An atom without the Pauli principle: 4 bosons around a charge 8

In atomic units and in the continuum, four bosons of unit mass around a fixed charge 8 have H = Σ (pᵢ²/2 − 8/rᵢ) + Σ 1/rᵢⱼ, with six pairs. Bound the lowest energy E.

Final and intermediate bounds are rounded outwards (lower ones down, upper ones up). Gaps and percentages come from the printed numbers.

1. No repulsion. All 4 can be in 1s, so E ≥ −4·8²/2 = −128.

2. Pair projections. Let Pᵢ project particle i on e^(−8r), outside which its energy is at least −8. Two particles in e^(−8r) have ⟨r₁₂⟩ = 35/128, so by Cauchy–Schwarz 1/rᵢⱼ ≥ (128/35)PᵢPⱼ. With n = Σ Pᵢ,
H ≥ −32 − 24n + (64/35)n(n − 1).
Raising n lowers this while n < 105/16, so the worst n is 4: E ≥ −32 − 96 + 768/35 = −3712/35 ≥ −106.06.

3. Hulthén screening. With v = δ/(e^(δr) − 1), 4 bosons in the potential −8v have at least S = −2(8 − δ/2)² = −128 + 16δ − δ²/2. A cloud with potential Q(1/r − v) turns p²/2 − 8/r into Q/8 of the screened operator plus 1 − Q/8 of the bare one, and each is filled separately. The kernel w = 1/r − v has a positive Fourier transform (Mathieu's inequality), and w(0) = δ/2. So the w-energy of 4 unit charges and a central −Q, self-energies included, isn't negative: Σ 1/rᵢⱼ ≥ QΣ w(rᵢ) − (4 + Q²)δ/4. The rows show the best Q from a scan of integers, and a few others.
Q = 2: E ≥ (1/4)S − (3/4)·128 − (4/4 + 4/4)δ ≥ −128 + 2δ − 0.125δ², at least −120 for δ = 8.
Q = 3: E ≥ (3/8)S − (5/8)·128 − (4/4 + 9/4)δ ≥ −128 + 2.75δ − 0.1875δ², at least −117.92 for δ = 7.3.
Q = 4: E ≥ (1/2)S − (1/2)·128 − (4/4 + 16/4)δ ≥ −128 + 3δ − 0.25δ², at least −119 for δ = 6.

4. Onsager's inequality with a fitted potential. The kernel (1 − e^(−μr))/r < 1/r is positive definite, and completing its square about a potential u(r)/r with u(0) = 0 gives Σ 1/rᵢⱼ ≥ Σ u(rᵢ)/rᵢ − ½∫(u′² + u″²/μ²)dr − 2μ. Choose a positive orbital φ with the cusp 8, and read off the Φ = u/r that makes it the ground state of p²/2 − 8/r + Φ. The rows are at and near φ's optimized power.
For φ = y^0.4·e^(−7.12r) with y = 1/(1 + 2.2r), the level is −25.3472 and Φ = 8.2016y + 1.3552y². Then u′ = 6.8464y² + 2.7104y³, u″ = −2.2(13.6928y³ + 8.1312y⁴) and dr = −dy/(2.2y²), so
∫u′² = (6.8464²/3 + 6.8464·1.3552 + 0.8·1.3552²)/2.2 ≤ 11.99, ∫u″² = 2.2·(0.8·6.8464² + 4·6.8464·1.3552 + 36·1.3552²/7) ≤ 185.0,
and μ = 4.5 gives E ≥ −4·25.3472 − 11.99/2 − 185.0/(2·4.5²) − 9 ≥ −120.96.
For φ = y^0.8·e^(−6.72r) with y = 1/(1 + 1.6r), the level is −22.5792 and Φ = 10.6496y + 1.8432y². Then u′ = 8.8064y² + 3.6864y³, u″ = −1.6(17.6128y³ + 11.0592y⁴) and dr = −dy/(1.6y²), so
∫u′² = (8.8064²/3 + 8.8064·1.8432 + 0.8·1.8432²)/1.6 ≤ 28.01, ∫u″² = 1.6·(0.8·8.8064² + 4·8.8064·1.8432 + 36·1.8432²/7) ≤ 231.2,
and μ = 5 gives E ≥ −4·22.5792 − 28.01/2 − 231.2/(2·5²) − 10 ≥ −118.95.
For φ = y²·e^(−7r) with y = 1/(1 + 0.5r), the level is −24.5 and Φ = 7.5y + 0.75y². Then u′ = 6.75y² + 1.5y³, u″ = −0.5(13.5y³ + 4.5y⁴) and dr = −dy/(0.5y²), so
∫u′² = (6.75²/3 + 6.75·0.75 + 0.8·0.75²)/0.5 = 41.4, ∫u″² = 0.5·(0.8·6.75² + 4·6.75·0.75 + 36·0.75²/7) ≤ 29.80,
and μ = 2.5 gives E ≥ −4·24.5 − 41.4/2 − 29.80/(2·2.5²) − 5 ≥ −126.09.

5. A trial state. All 4 in e^(−ζr), where ⟨1/r₁₂⟩ = 5ζ/8, have ⟨H⟩ = 2ζ² − 32ζ + 15ζ/4. At ζ = 113/16, E ≤ −4·(113/16)²/2 = −12769/128 ≤ −99.75.

Result: −106.06 ≤ E ≤ −99.75. Relative to the trial energy's rise above step 1, 28.25, the gaps are 22.3% (pair projections), 64.3% (Onsager, Hulthén cloud) and 68.0% (Onsager, fitted orbital). The best product state has −100.01 (uncertified), 6.05 above the lower bound and 0.26 below the upper. For the power 0.8, the terms in μ come to about 14.62, or 76.1% of that bound's gap of 19.2.

Second case. Four bosons of unit mass around a fixed charge 12 have H = Σ (pᵢ²/2 − 12/rᵢ) + Σ 1/rᵢⱼ, with six pairs.

1. No repulsion. All 4 can be in 1s, so E ≥ −4·12²/2 = −288.

2. Pair projections. Let Pᵢ project particle i on e^(−12r), outside which its energy is at least −18. Two particles in e^(−12r) have ⟨r₁₂⟩ = 35/192, so by Cauchy–Schwarz 1/rᵢⱼ ≥ (192/35)PᵢPⱼ. With n = Σ Pᵢ,
H ≥ −72 − 54n + (96/35)n(n − 1).
Raising n lowers this while n < 315/32, so the worst n is 4: E ≥ −72 − 216 + 1152/35 = −8928/35 ≥ −255.09.

3. Onsager's inequality with a fitted potential. The kernel (1 − e^(−μr))/r < 1/r is positive definite, and completing its square about a potential u(r)/r with u(0) = 0 gives Σ 1/rᵢⱼ ≥ Σ u(rᵢ)/rᵢ − ½∫(u′² + u″²/μ²)dr − 2μ.
For φ = y^0.2·e^(−11.26r) with y = 1/(1 + 3.7r), the level is −63.3938 and Φ = 11.0704y + 1.6428y². Then u′ = 9.4276y² + 3.2856y³, u″ = −3.7(18.8552y³ + 9.8568y⁴) and dr = −dy/(3.7y²), so
∫u′² = (9.4276²/3 + 9.4276·1.6428 + 0.8·1.6428²)/3.7 ≤ 12.78, ∫u″² = 3.7·(0.8·9.4276² + 4·9.4276·1.6428 + 36·1.6428²/7) ≤ 543.7,
and μ = 6 gives E ≥ −4·63.3938 − 12.78/2 − 543.7/(2·6²) − 12 ≥ −279.52.
For φ = y^0.5·e^(−10.75r) with y = 1/(1 + 2.5r), the level is −57.78125 and Φ = 16.5625y + 2.34375y². Then u′ = 14.21875y² + 4.6875y³, u″ = −2.5(28.4375y³ + 14.0625y⁴) and dr = −dy/(2.5y²), so
∫u′² = (14.21875²/3 + 14.21875·2.34375 + 0.8·2.34375²)/2.5 ≤ 42.05, ∫u″² = 2.5·(0.8·14.21875² + 4·14.21875·2.34375 + 36·2.34375²/7) ≤ 808.3,
and μ = 7 gives E ≥ −4·57.78125 − 42.05/2 − 808.3/(2·7²) − 14 ≥ −274.40.
For φ = y·e^(−10.8r) with y = 1/(1 + 1.2r), the level is −58.32 and Φ = 14.4y + 1.44y². Then u′ = 12.96y² + 2.88y³, u″ = −1.2(25.92y³ + 8.64y⁴) and dr = −dy/(1.2y²), so
∫u′² = (12.96²/3 + 12.96·1.44 + 0.8·1.44²)/1.2 ≤ 63.60, ∫u″² = 1.2·(0.8·12.96² + 4·12.96·1.44 + 36·1.44²/7) ≤ 263.7,
and μ = 5 gives E ≥ −4·58.32 − 63.60/2 − 263.7/(2·5²) − 10 ≥ −280.36.

4. A trial state. All 4 in e^(−ζr), where ⟨1/r₁₂⟩ = 5ζ/8, have ⟨H⟩ = 2ζ² − 48ζ + 15ζ/4. At ζ = 177/16, E ≤ −4·(177/16)²/2 = −31329/128 ≤ −244.75.

Result: −255.09 ≤ E ≤ −244.75. Relative to the trial energy's rise above step 1, 43.25, the gaps are 23.9% (pair projections) and 68.6% (Onsager, fitted orbital). The best product state has −245.01 (uncertified). For the power 0.5, the terms in μ come to about 22.25, or 75.0% of that bound's gap of 29.65.

Third case. Four bosons of unit mass around a fixed charge 24 have H = Σ (pᵢ²/2 − 24/rᵢ) + Σ 1/rᵢⱼ, with six pairs.

1. No repulsion. All 4 can be in 1s, so E ≥ −4·24²/2 = −1152.

2. Pair projections. Let Pᵢ project particle i on e^(−24r), outside which its energy is at least −72. Two particles in e^(−24r) have ⟨r₁₂⟩ = 35/384, so by Cauchy–Schwarz 1/rᵢⱼ ≥ (384/35)PᵢPⱼ. With n = Σ Pᵢ,
H ≥ −288 − 216n + (192/35)n(n − 1).
Raising n lowers this while n < 315/16, so the worst n is 4: E ≥ −288 − 864 + 2304/35 = −38016/35 ≥ −1086.2.

3. Onsager's inequality with a fitted potential. The kernel (1 − e^(−μr))/r < 1/r is positive definite, and completing its square about a potential u(r)/r with u(0) = 0 gives Σ 1/rᵢⱼ ≥ Σ u(rᵢ)/rᵢ − ½∫(u′² + u″²/μ²)dr − 2μ.
For φ = y^0.1·e^(−23.2r) with y = 1/(1 + 8r), the level is −269.12 and Φ = 24.96y + 3.52y². Then u′ = 21.44y² + 7.04y³, u″ = −8(42.88y³ + 21.12y⁴) and dr = −dy/(8y²), so
∫u′² = (21.44²/3 + 21.44·3.52 + 0.8·3.52²)/8 ≤ 29.83, ∫u″² = 8·(0.8·21.44² + 4·21.44·3.52 + 36·3.52²/7) ≤ 5867,
and μ = 14 gives E ≥ −4·269.12 − 29.83/2 − 5867/(2·14²) − 28 ≥ −1134.4.
For φ = y^0.23·e^(−22.85r) with y = 1/(1 + 5r), the level is −261.06125 and Φ = 32.0275y + 3.53625y². Then u′ = 28.49125y² + 7.0725y³, u″ = −5(56.9825y³ + 21.2175y⁴) and dr = −dy/(5y²), so
∫u′² = (28.49125²/3 + 28.49125·3.53625 + 0.8·3.53625²)/5 ≤ 76.27, ∫u″² = 5·(0.8·28.49125² + 4·28.49125·3.53625 + 36·3.53625²/7) ≤ 5584,
and μ = 14 gives E ≥ −4·261.06125 − 76.27/2 − 5584/(2·14²) − 28 ≥ −1124.7.
For φ = y^0.5·e^(−23r) with y = 1/(1 + 2r), the level is −264.5 and Φ = 25y + 1.5y². Then u′ = 23.5y² + 3y³, u″ = −2(47y³ + 9y⁴) and dr = −dy/(2y²), so
∫u′² = (23.5²/3 + 23.5·1.5 + 0.8·1.5²)/2 ≤ 110.6, ∫u″² = 2·(0.8·23.5² + 4·23.5·1.5 + 36·1.5²/7) ≤ 1189,
and μ = 8 gives E ≥ −4·264.5 − 110.6/2 − 1189/(2·8²) − 16 ≥ −1138.6.

4. A trial state. All 4 in e^(−ζr), where ⟨1/r₁₂⟩ = 5ζ/8, have ⟨H⟩ = 2ζ² − 96ζ + 15ζ/4. At ζ = 369/16, E ≤ −4·(369/16)²/2 ≤ −1063.7.

Result: −1086.2 ≤ E ≤ −1063.7. Relative to the trial energy's rise above step 1, 88.3, the gaps are 25.5% (pair projections) and 69.1% (Onsager, fitted orbital). The best product state has −1064.0 (uncertified). For the power 0.23, the terms in μ come to about 42.2, or 69.2% of that bound's gap of 61.